Delsarte–Yudin bounds for 31 pure states on ℂP² with the frame potential (1 − r²)^(5/2)

N = 31 pure states of a system with 3 levels act as classical particles. Unit vectors x and y have the distance r = √(1 − |⟨x,y⟩|²). The energy E sums (1 − r²)^(5/2) over all 465 pairs, and E₀ is its minimum. Particles may coincide.

Bounds are rounded outwards (lower ones down, upper ones up). Gaps and the slack on the trial come from the printed bounds.

With t = |⟨x,y⟩|², a pair has f(t) = t^(5/2). The zonal polynomials of ℂP² are P₁ = (3t − 1)/2, P₂ = (10t² − 8t + 1)/3, P₃ = (35t³ − 45t² + 15t − 1)/4, P₄ = (126t⁴ − 224t³ + 126t² − 24t + 1)/5, P₅ = (462t⁵ − 1050t⁴ + 840t³ − 280t² + 35t − 1)/6, … By the addition theorem, each structure factor S_k = 1 + (2/31) Σ_pairs P_k(t) is a sum of squares. For h = Σ c_k P_k,
E = 480.5 c₀ − 15.5 h(1) + Σ_pairs (f − h) + 15.5 Σ_(k≥1) c_k S_k,
so E₀ ≥ 480.5 c₀ − 15.5 h(1) if h ≤ f and c₁, c₂, … ≥ 0. Numerically f = 0.127 + 0.462 P₁ + 0.360 P₂ + 0.0568 P₃ − 0.00653 P₄ + 0.00178 P₅ − 0.000674 P₆ + … The negative P₄ term rules out h = f.

Linear programs find h, and interval arithmetic proves h ≤ f. The dual optimum (uncertified) gives a particle w partners at each contact point t, and its first negative S_k shows the least degree worth trying next.
degree | t (w) with w ≥ 0.01 | f(t) | lower bound | next S_k ≤ −0.002 (k ≤ 20) | seconds
1 | 0.311 (30) | 0.054 | 25.1 | S₂ = −4.2 | 0.04
2 | 0 (9.1), 0.446 (20.9) | 0, 0.133 | 43.15 | S₃ = −2.1 | 0.04
3 | 0 (7.8), 0.4 (21.5), 1 (0.72) | 0, 0.101, 1 | 44.960 | S₅ = −0.25 | 0.04
5 | 0 (6.6), 0.042 (1.5), 0.404 (21.2), 1 (0.7) | 0, 0.0004, 0.104, 1 | 44.990 | – | 0.05

The best of 300 descents has, numerically, 11 kinds of site, with t from 0.0003 to 0.804. Its S_k start 6.4×10⁻⁵, 4.0×10⁻⁵, 0.0066, 2.3, 0.21, 1.2. Its verified energy gives 44.990 ≤ E₀ ≤ 45.286. Random positions average 59.05, so the correlation energy (the amount that the upper bound saves) is 13.76. Relative to the correlation energy, the gap is 147% at degree 1, 16% at 2, 2.4% at 3 and 2.2% at 5.

A short certificate is exactly
h = 0.12578 + 0.4611 P₁ + 0.3566 P₂ + 0.0564 P₃,
with h ≤ f proved on 12 subintervals. It has h(1) = 0.99988 against f(1) = 1, so E₀ ≥ 44.939. Its slack on the trial is 0.347. From unrounded values, the S_k supply 1.9% of that. The table shares out the rest, assigning the trial's pairs to the nearest local minimum of f − h.
t | P₁, P₂, P₃ | f | h | pairs | share of slack
0 | −0.5, 0.333, −0.25 | 0 | −3×10⁻⁶ | 141 | 40.6%
0.4 | 0.1, −0.2, 0.01 | 0.10119 | 0.10113 | 306 | 42.0%
1 | 1, 1, 1 | 1.00000 | 0.99988 | 18 | 15.5%

The same h gives E₀ ≥ 0.06289N² − 0.49994N for every N.
N | lower | trial's sites × occupancy | upper
29 | 38.392 | 29×1 | 38.689
30 | 41.602 | 30×1 | 41.928
31 | 44.939 | 31×1 | 45.286
32 | 48.401 | 32×1 | 48.764
33 | 51.989 | 1×2 + 31×1 | 52.354